The transverse-field Ising model on an 8-site fragment of the face-centred cubic lattice, at Γ = 1

With Pauli matrices on 8 sites, H = C − Γ Σ Xᵢ and C = Σ J ZᵢZⱼ over 15 bonds:
J = 2 on 1–2, 7–8
J = 1 on 1–3, 1–5, 1–7, 2–4, 2–6, 2–7, 2–8, 3–5, 3–7, 4–6, 4–8, 5–7, 6–8
Bound the lowest energy E₀.

Bounds are rounded outwards (lower ones down, upper ones up), and the values g(b) are rounded down before they are summed. Errors come from the printed bounds.

C is least, −9, in 2 configurations, such as {1,4,6,7} down, which frustrates 1–7, 2–8, 3–5, 4–6. So −9 − 8×1 = −17 ≤ E₀ ≤ −9. Give each site half of its bonds' energy, of size at most ½Σ|J|. Xᵢ anticommutes with that, so E₀ ≥ −4×√(1² + 1.5²) − 2×√(1² + 2.5²) − 2×√(1² + 3²) ≥ −18.921. That ignores frustration. Sharing out only 0.3C, and bounding the rest by C's minimum, E₀ ≥ −0.7×9 − 4×√(1² + 0.45²) − 2×√(1² + 0.75²) − 2×√(1² + 0.9²) ≥ −15.878.

No off-diagonal element is positive, so E₀ ≥ min Hψ/ψ over configurations, for any ψ > 0 (Barta). Take ψ = r^(C/2) with r = 0.744. If flipping site i raises C by 2bᵢ, then Hψ/ψ = Σ g(bᵢ) with g(b) = −b/2 − 0.744ᵇ, which is at least −3.17 at b = 6, −2.728 at 5, −2.307 at 4, −1.912 at 3, −1.554 at 2, −1.244 at 1, −1 at 0, −0.845 at −1, −0.807 at −2, −0.929 at −3, −1.264 at −4, −1.887 at −5, −2.897 at −6. The worst configuration at each value of C:
C | configurations | down spins of the worst | Hψ/ψ
−9 | 2 | {1,4,6,7} | 2g(4) + 2g(3) + 4g(1) ≥ −13.414
−7 | 16 | {1,4,7} | g(4) + 2g(3) + g(2) + 3g(1) + g(−1) ≥ −12.262
−5 | 32 | {2,3,4,5,7} | g(5) + g(3) + g(2) + 2g(1) + g(0) + 2g(−1) ≥ −11.372
−3 | 40 | {2,3,5} | g(6) + g(3) + 2g(1) + g(0) + 2g(−1) + g(−3) ≥ −11.189
−1 | 52 | {2,3} | g(6) + g(3) + g(1) + 3g(−1) + g(−2) + g(−3) ≥ −10.597
1 | 42 | {1,4} | g(5) + g(3) + g(0) + 3g(−1) + g(−3) + g(−4) ≥ −10.368
3 | 24 | {2,4} | g(4) + 2g(1) + 2g(−1) + 2g(−3) + g(−4) ≥ −9.607
5 | 24 | {3,4} | 2g(3) + 2g(−1) + 2g(−3) + 2g(−4) ≥ −9.9
7 | 10 | {1} | g(5) + 2g(−1) + g(−2) + 2g(−3) + g(−4) + g(−5) ≥ −10.234
9 | 4 | {3,5} | 2g(1) + g(−1) + g(−2) + 2g(−3) + g(−5) + g(−6) ≥ −10.782
11 | 8 | {3} | g(3) + g(−1) + 3g(−3) + g(−4) + g(−5) + g(−6) ≥ −11.592
17 | 2 | {} | 4g(−3) + 2g(−5) + 2g(−6) ≥ −13.284
So Barta's bound is E₀ ≥ −13.414.

The eigenvector certifies −11.49336 ≤ E₀ ≤ −11.49335. It has mean X ≈ 0.64, and weight ≈ 0.34 on the 2 minima of C. Optimized Barta and Rayleigh bounds, with sizes counted after symmetry, and errors from that upper end relative to the 2.49335 that it gains below −9:
  log ψ ∝ C (1 parameter): −13.406 (77%) and −11.230 (11%)
  a weight per bond (6 parameters): −12.202 (28%) and −11.388 (4.2%)
  + ZᵢZⱼ at distance 2 (9 parameters): −11.860 (15%) and −11.477 (0.66%)
  + all ZᵢZⱼ (10 parameters): −11.723 (9.2%) and −11.482 (0.46%)
  + any function of each bᵢ (17 parameters): −11.582 (3.6%) and −11.4884 (0.20%)
Minimizing ⟨H⟩ subject only to ⟨O†O⟩ ≥ 0 needs no enumeration. It gives −11.847 (14%; 33 moments) with O spanned by 1 and single Paulis, −11.847 (14%; 74 moments) with bond ZZ too and −11.5027 (0.37%; 392 moments, 0.2 s) with all bond strings.

The two simple lower bounds at other fields, each retuned, with wC shared out among the sites and the rest bounded by C's minimum:
Γ | w | anticommutation ≥ | r | Barta ≥ | E₀ ≤
0.25 | 0.05 | −10.74 | 0.58 | −9.74 | −9.15
3 | 0.85 | −29.62 | 0.871 | −26.88 | −25.42
10 | 1 | −81.95 | 0.9537 | −81.05 | −80.48